Bounds on the strength of the ⁴Au → ⁴B₃g line of the quartet As atom

As is a free atom. Ĥ is the Coulomb Hamiltonian of 5 electrons in all 13 cc-pVDZ orbitals outside a frozen core of 28 electrons, where Hartree–Fock (ROHF) fills 4s² 4p³. Its rounded integrals define a finite-basis problem, not the continuum one. Energies are in mEh, with totals counted from E(ROHF) = −2234.166 Eh. The spin-averaged Fock levels are 4s −685, 4p −149, 5s 458, 5p 570 and 4d 667. Percentages are uncertified weights of vectors in excitations i → a of the ROHF determinant (only the largest are listed).

ψ₀ is the lowest of 1052 ⁴Au states and ψ₁ the lowest of 1018 ⁴B₃g states (in D₂h), ω above it. In the full point group, either may be one component of a degenerate level. Bound T = |⟨ψ₁|Σx|ψ₀⟩|, with the sum over electrons, in bohr, and this component's oscillator strength f = ⅔ωT² (ω in Eh), given sharp floors under the next level of each symmetry. The trial pairs φ₀, φ₁ start from the determinant with ROHF's occupations and its best combination of single excitations (rank 0/1), and are improved by the Ritz method in their Krylov spaces. Bounds are rounded outwards. Widths are taken from the printed bounds; other table entries, intermediate steps and diagnostics use unrounded values.

As exceptions, the bounds on f, the wavelength and the rate come from the printed ones on T and ω. The sines s₀ and s₁ and the margin e are rounded up, and the percentage after “at least” down.

ψ₁ is 90% 4s → 4p and 6.1% 4p → 4d. The second levels, rounded down and proved by untimed Cholesky factorizations, are β = 512 for ⁴Au (91% 4p → 5p) and 406 for ⁴B₃g (92% 4p → 5s). Filling the highest eigenvalues of x in these orbitals, 2.24, 1.19, 1 and 1, with 5 electrons gives ‖Σx‖ ≤ 7.7.

A trial state with mean energy E and spread σ is within an angle tan θ ≤ σ/(β − E) of its target; call the resulting sines s₀ and s₁. Let t = |⟨φ₁|Σx|φ₀⟩|, and let Δ_j = √(‖Σx φ_j‖² − t²) be the size of whatever else the operator makes of φ_j. Splitting each ψ along and across its φ, Cauchy–Schwarz puts T within e = s₁Δ₀ + s₀Δ₁ + s₀s₁‖Σx‖ of t cos θ₀ cos θ₁.

At Krylov 4, tan θ₀ ≤ 13.45/(512 + 70.55) and tan θ₁ ≤ 13.85/(406 − 229.57), so s₀ = 0.0231 and s₁ = 0.0783. There t = 0.6336, Δ₀ = 2.02 (72% 4p → 4d and 18% 4p → 5s) and Δ₁ = 2.17 (60% 4s → 4d and 30% 4s → 5s). So e = 0.0783×2.02 + 0.0231×2.17 + 0.0231×0.0783×7.7 ≈ 0.23, and T lies between 0.9967×0.6336 − e and 0.6336 + e, in [0.40, 0.86]. Temple's corrections σ²/(β − E) are 0.311 and 1.09, which put ω in [299.0, 300.5] about E₁ − E₀ = 300.11.
trial pair | dimensions | ms | t | Δ₀ | Δ₁ | s₀ | s₁ | T | ω | f
rank 0/1 | 1/10 | 0.6 | 0.7417 | 2.26 | 2.28 | 0.532 | 0.904 | [0, 7.7] | [−283, 481] | ≤ 20
Krylov 2 | 2/2 | 7 | 0.6661 | 2.05 | 2.15 | 0.154 | 0.344 | [0, 2.2] | [275, 313] | [0, 1.1]
Krylov 4 | 4/4 | 13 | 0.6336 | 2.02 | 2.17 | 0.0231 | 0.0783 | [0.40, 0.86] | [299.0, 300.5] | [0.03, 0.15]
Krylov 6 | 6/6 | 20 | 0.6313 | 2.02 | 2.17 | 0.00261 | 0.0243 | [0.57, 0.69] | [299.95, 300.07] | [0.064, 0.096]
Krylov 8 | 8/8 | 27 | 0.6311 | 2.02 | 2.17 | 0.000689 | 0.0122 | [0.604, 0.658] | [300.014, 300.041] | [0.072, 0.087]
Krylov 12 | 12/12 | 41 | 0.6277 | 2.02 | 2.17 | 1.10×10⁻⁵ | 0.00249 | [0.622, 0.633] | [300.031, 300.033] | [0.0773, 0.0802]
Krylov 16 | 16/16 | 54 | 0.6268 | 2.02 | 2.17 | 2.67×10⁻⁷ | 0.000206 | [0.62641, 0.62725] | [300.032, 300.033] | [0.07848, 0.07870]

At Krylov 12, 99.5% of e comes from the upper state's angle alone; the upper state is 177 below its β, and the lower one 583. At Krylov 16, where one trial state is all but exact, T's interval, of first order in the errors, is 0.13% of its middle wide, while ω's, of second order, is 0.00033%. So in this model the line lies at 151.8 to 151.9 nm, and the rate of emission from ψ₁ into ψ₀ alone, 4ω³T²/3c³, is between 2.27×10⁸ and 2.28×10⁸ per second. The starting pair gives f = 0.102, at least 29% too high.